Two strictly correlated electrons in a dot of 8 squares

In the continuous plane, the density ρ is constant on unit squares, listed with their lowest corners: A (0,0) 0.1, B (1,0) 0.15, C (2,0) 0.2, D (2,1) 0.9, E (3,1) 0.2, F (0,2) 0.1, G (1,2) 0.15, H (2,2) 0.2. Pairs at distance d repel with w = 1/d. V is the least mean repulsion of any plan, a joint distribution of the 2 positions with density ρ.

Bounds on V are rounded outwards (lower ones down, upper ones up). Gaps come from the printed numbers.

With ∫rρ = (4.5, 3) and ∫r²ρ ≈ 17.03, the mean d² of a pair is at most about 2(17.03 − 29.25/2) = 4.81, which would need a fixed centre of mass. As w is falling and convex in d², V ≥ 0.455.

A plan on cell centres becomes a continuous one, with the same distances, when all particles slide together across their cells. This one gives V ≤ 0.752:
probability | cells | d² | repulsion, rounded
0.1 | AD | 5 | 0.447
0.15 | BD | 2 | 0.707
0.1 | CD | 1 | 1.000
0.1 | CH | 4 | 0.500
0.2 | DE | 1 | 1.000
0.1 | DF | 5 | 0.447
0.15 | DG | 2 | 0.707
0.1 | DH | 1 | 1.000

For a lower bound, take any plan and round each coordinate up or down at random, independently and without bias, to a mesh of spacing h. That adds a variance of h²/6 on average, so if w″ ≤ κ the repulsion rises by at most κh²/6 for each pair and axis, or κh²/3 in all. Lowering 1/d to (3c² − d²)/(2c³) for d < c makes κ = 2/c³. Whatever the plan, each cell's weight goes equally to its corners, giving node occupations m. So for any potential u on the nodes, the rounded plan costs at least the mesh bound, Σmu + min(repulsion − Σu), minimized over all their configurations. For h = 1 and c = 1.8, with an optimal u rounded:
y = 0, x = 0, 1, 2, 3: m = 0.025, 0.0625, 0.0875, 0.05; u = 0.017, 0.093, 0.187, 0.134
y = 1, x = 0, 1, 2, 3, 4: m = 0.025, 0.0625, 0.3125, 0.325, 0.05; u = 0.056, 0.187, 0.402, 0.349, 0.134
y = 2, x = 0, 1, 2, 3, 4: m = 0.025, 0.0625, 0.3125, 0.325, 0.05; u = 0.039, 0.17, 0.385, 0.332, 0.117
y = 3, x = 0, 1, 2, 3: m = 0.025, 0.0625, 0.0875, 0.05; u = 0, 0.076, 0.17, 0.117
Rounded down, Σmu is 0.5592 and the minimum is −0.0722, with particles at (2, 1) and (3, 2).

Finer meshes, with upper bounds from sliding plans across cells of side h (the best of which stands for V in gap/V), give
h | nodes | c | mesh bound | κh²/3, rounded up | V ≥ | V ≤ | gap/V | time
1 | 18 | 1.8 | 0.487 | 0.115 | 0.372 | 0.752 | 67% | 0.01 s
1/2 | 51 | 1.7 | 0.532 | 0.034 | 0.498 | 0.599 | 18% | 0.01 s
1/3 | 100 | 1.6 | 0.544 | 0.019 | 0.525 | 0.578 | 9.4% | 0.02 s
1/4 | 165 | 1.5 | 0.5549 | 0.0124 | 0.5425 | 0.5705 | 5.0% | 0.04 s
1/6 | 343 | 1.5 | 0.5567 | 0.0055 | 0.5512 | 0.5661 | 2.6% | 0.1 s
1/8 | 585 | 1.5 | 0.5576 | 0.0031 | 0.5545 | 0.5647 | 1.8% | 0.4 s

Averages over the finest plan (uncertified):
one electron in | its partner's position | distance
A, around (0.5, 0.5) | (2.6, 1.6) | 2.4
B, around (1.5, 0.5) | (2.8, 1.8) | 1.9
C, around (2.5, 0.5) | (2.4, 2.0) | 1.6
D, around (2.5, 1.5) | (2.0, 1.5) | 1.9
E, around (3.5, 1.5) | (2.0, 1.5) | 1.6
F, around (0.5, 2.5) | (2.6, 1.4) | 2.4
G, around (1.5, 2.5) | (2.8, 1.2) | 1.9
H, around (2.5, 2.5) | (2.4, 1.0) | 1.6